O(3) quantum rotors on the simple orthorhombic lattice

Each site of the infinite simple orthorhombic lattice has a unit vector n with 3 components, whose squared angular momentum L² has levels l(l + 1). A site has 2 a-axis bonds, 2 b-axis bonds and 2 c-axis bonds.
H = ½ Σ L_i² − (3/2) Σ_a-axis n_i·n_j − 3 Σ_b-axis n_i·n_j − 3 Σ_c-axis n_i·n_j.
Bound the ground-state energy per site, e.

Bounds are rounded outwards (lower ones down, upper ones up). Gaps come from the printed bounds.

Write the coupling as −(15/2)n·γn, where the matrix γ has 0.1 on a-axis bonds, 0.2 on b-axis bonds and 0.2 on c-axis bonds. Then −1 ≤ γ ≤ 1, and dropping L² gives e ≥ −15/2. Next give each bond the share |γ_ij| of its ends' kinetic energy. Its ground state is rotation invariant, and there it is |γ_ij| times the pendulum L² − 15 cos θ, with cos θ = n_i·n_j, which is tridiagonal on the zonal harmonics C_l, since cos θ C_l = ((l + 1)C_(l+1) + l C_(l−1))/(2l + 1). Its off-diagonal entries are negative, so putting any positive numbers in place of the C_l bounds it by the least ratio of a row's value to its C_l. Successive ratios C_l/C_(l−1) = 0.668, 0.456, 0.321, 0.236, 0.214, 1, 1, … give at least −10.05. The shares add up to ½ per site, so e ≥ −5.025.

Completing a square gives L_i² ≥ div F_i − F_i² for any tangent field F_i. For a matrix B = b(γ), let F_i be the part of (Bn)_i tangent to the sphere, and s = n_i·(Bn)_i. Then L_i² ≥ 2(B_ii − s) + s² − (Bn)_i², and s² − 2s ≥ −1. What is left of H is a quadratic form in unit vectors, which its extreme eigenvalue bounds, so
e ≥ tr b − 1/2 − ½ max(b² + 15γ),
with the trace taken per site and the maximum over −1 ≤ γ ≤ 1. Closed walks, with steps u = 0.1, v = 0.2 and w = 0.2, give tr γ² = 2u² + 2v² + 2w² = 0.18 and tr γ⁴ = 6u⁴ + 24u²v² + 24u²w² + 6v⁴ + 24v²w² + 6w⁴ = 0.0774, while tr γ = tr γ³ = 0.
b = 3.02 − 2.48γ has tr b = 3.02 and b² + 15γ = 9.1204 + 0.0208γ + 6.1504γ² ≤ 15.292, so e ≥ −5.126.
b = 3.84 − 2.29γ − 1.37γ² has tr b = 3.5934 and b² + 15γ = 14.7456 − 2.5872γ − 5.2775γ² + 6.2746γ³ + 1.8769γ⁴ ≤ 15.033, so e ≥ −4.424.
b = 3.87 − 1.94γ − 1.09γ² − 0.75γ³ has tr b = 3.6738 and b² + 15γ = 14.9769 − 0.0156γ − 4.673γ² − 1.5758γ³ + 4.0981γ⁴ + 1.635γ⁵ + 0.5625γ⁶ ≤ 15.009, so e ≥ −4.331.
The spherical model's b = √(15 − 15γ) has tr b ≥ 3.7666 by Gauss quadrature, so e ≥ −4.234, which is the spin-wave energy less 1/2.

From above, independent rotors with |ψ|² = exp(κ cos θ) have ⟨cos θ⟩ = m(κ) = coth κ − 1/κ and energy ¼κm − (15/2)m². At κ = 7.2, m = 0.8611 and e ≤ −4.011. If |ψ|² is the distribution of the directions of correlated Gaussian vectors, the bound is only −3.105.

The table collects the lower bounds, by the degree of b. Gaps to −4.011 are relative to the best trial state's zero-point energy, −4.011 + 15/2 = 3.489.
method | e ≥ | gap | seconds
single bonds | −5.025 | 29% | –
degree 1 | −5.126 | 32% | 0.004
degree 2 | −4.424 | 12% | 0.004
degree 3 | −4.331 | 9.2% | 0.007
degree 5 | −4.257 | 7.1% | 0.01
degree 8 | −4.239 | 6.5% | 0.04
square root | −4.234 | 6.4% | 0.1
So −4.234 ≤ e ≤ −4.011. Second-order perturbation theory gives −(9/4 + 9 + 9)/6 ≈ −3.375, above a trial state. Spin waves give −15/2 + 3.767 ≈ −3.73, above a trial state.
The structure factor S(k) averages to n² = 1 over the zone. For k ≠ 0, reflection positivity caps each component's susceptibility at 1/ε, with ε = 15(1 − γ(k)), and its double commutator with H is 2/3. So S(k) ≤ ½√(6/ε), whose average is at most ½√6 × 0.291. The rest, at least 0.64, must sit at k = 0, which proves long-range order.

With N components, the coupling scaled as N(N − 1), and the better lower bound's gap relative to the size of the upper bound:
N | factor | e ≥ (bonds) | e ≥ (square root) | e ≤ | state | gap
2 | 1/3 | −1.743 | −1.538 | −1.442 | product | 6.7%
5 | 10/3 | −16.26 | −13.25 | −12.63 | product | 4.9%
9 | 12 | −57.48 | −45.81 | −43.91 | product | 4.3%
16 | 40 | −189.84 | −149.46 | −143.63 | product | 4.1%
32 | 496/3 | −779.80 | −609.43 | −593.98 | Gaussian | 2.6%